Six neutrons in the 1g9/2 shell with a schematic force: bounds on the lowest I = 0 level

Six neutrons occupy one j = 9/2 orbit, a finite basis of 10 states. In MeV,
H = −2 n₀ − 3 n₂ − 2 n₄ − n₆ − 2 n₈,
where n_J counts the pairs of angular momentum J = 0, 2, …, 8. Bound E, the lowest of the two levels with total spin I = 0.

After allowing for any numerical error, bounds are rounded outwards (lower ones down, upper ones up), and the certificate's collected terms down. Gaps and percentages come from the printed numbers.

⟨H⟩ depends only on the mean n_J ≥ 0, so minimizing it under any conditions that every state obeys bounds E from below. There are 6·5/2 = 15 pairs, so E ≥ 15·(−3) = −45. Written as a sum over pairs, I² fixes X = 6 n₂ + 20 n₄ + 42 n₆ + 72 n₈ at I(I + 1) + 6·4·j(j + 1) = 594. These sum rules give −37.37, at n₂ = 81/11 and n₈ = 84/11.

The square of the rank-k multipole operator (k = 2, …, 9) can't be negative. Recoupled into pairs, it is G_k = 6 + 2 Σ R_k(J) n_J ≥ 0, with R_k(J) = −10{9/2 9/2 J; 9/2 9/2 k} (a 6j symbol). The four holes form pairs too. In a channel of w = 2J + 1 states, reordering the operators counts h_J = n_J + w(1 − 2·6/10) ≥ 0 of them, so n₀ ≥ 1/5, n₂ ≥ 1, n₄ ≥ 9/5, n₆ ≥ 13/5 and n₈ ≥ 17/5. With v particles unpaired (the seniority), the quasi-spin Casimir gives n₀ = (6 − v)(6 − v)/20. The levels divide into 1 with v = 0 and 1 with v = 4, so n₀ ≤ 9/5.

Of these 14 inequalities the minimum violates seven. Each step imposes the violated one that raises the bound most. Only the closest runners-up are named, and bounds come from the unrounded minima.
1. Imposing n₆ ≥ 13/5 gives E ≥ −33.59, at n₂ = 68/11, n₆ = 13/5 and n₈ = 342/55. In its place, G₃ (which was −6.6) would give −34.04, G₉ (which was −2.0) would give −34.73 and n₄ ≥ 9/5 would give −35.95.
2. G₃ = 6 − (858 n₀ + 299 n₂ − 347 n₄ − 160 n₆ + 420 n₈)/429 is −3.43 there. Imposing G₃ ≥ 0 gives E ≥ −31.86, at n₂ ≈ 4.46, n₄ ≈ 2.19, n₆ = 13/5 and n₈ ≈ 5.75. In its place, n₄ ≥ 9/5 would give −32.17, G₆ (which was −3.3) would give −32.41 and G₉ (which was −0.80) would give −32.55.
3. Imposing n₀ ≥ 1/5 gives E ≥ −31.51, at n₀ = 1/5, n₂ ≈ 4.106, n₄ ≈ 2.358, n₆ = 13/5 and n₈ ≈ 5.736.
Now all 14 hold. For a certificate, subtract the conditions with rounded multipliers, collect terms, and give all 15 pairs the lowest coefficient:
H ≥ H − 0.83871 h₆ − 0.50323 G₃ − 1.7595 h₀ − 0.017302 (X − 594)
≥ 9.7905 − 2.7531 n₀ − 2.7531 n₂ − 2.7531 n₄ − 2.7531 n₆ − 2.7531 n₈
≥ 9.7905 − 15·2.7531 ≥ −31.51.
Leaving out one group at a time, the linear program falls to −32.51 without the hole pairs and to −31.95 without the odd-rank G_k, and can spare seniority or the even-rank G_k.

Trial states in this sector bound E from above. The one of seniority 0, with n_J ≈ 1.80, 1.50, 2.70, 3.90, 5.10, gives E ≤ −27.59. One of greatest G₂, with n_J ≈ 1.70, 1.33, 3.53, 3.07, 5.37, gives E ≤ −28.26. The best I = 0 vector in 18 determinants (20 ms), with n_J ≈ 1.40, 1.15, 4.42, 2.62, 5.40, gives E ≤ −28.53. The best vector's excess of 2.98 MeV over −31.51 comes from the certificate's terms (multiplier times value in the unrounded state), led by 1.7595·1.20 for h₀ (71%) and 0.50323·1.66 for G₃ (28%).

For O of the form a†a†a† (T1) or a†a†a (T2), the three-body terms of O†O + OO† ≥ 0 cancel, which leaves 22 matrix conditions on the n_J, of size ≤ 5. Step 3 violates ten, above all T2 at rank 15/2. That one implies −159 n₀ − 102 n₂ + 106 n₄ + 88 n₆ − 36 n₈ ≥ 0, where step 3 has −178, and this cut alone gives −30.79. With all 22, a minimum (uncertified) has n_J ≈ 0.34, 2.85, 3.59, 2.90, 5.32.
conditions | E ≥ | gap | time
sum rules | −37.37 | 737% | <1 ms
linear program | −31.51 | 248% | 1 ms
+ T1 | −30.54 | 168% | 20 ms
+ T2 | −29.95 | 118% | 40 ms
Gaps to the upper bound are shares of the 1.20 MeV of binding below −27.33, the mean energy of all states. So −29.95 ≤ E ≤ −28.53 MeV, with the lower bound from the T2 row, whose own certificate isn't printed.

Adding ⟨H⟩ ≤ −28.53 and extremizing each n_J encloses its mean in the true lowest state.
J | linear program | + T1, T2
0 | 0.20 to 1.80 | 0.20 to 1.55
2 | 1.13 to 4.22 | 1.13 to 3.16
4 | 1.80 to 5.71 | 2.45 to 4.89
6 | 2.60 to 4.81 | 2.60 to 4.41
8 | 4.60 to 5.74 | 4.65 to 5.43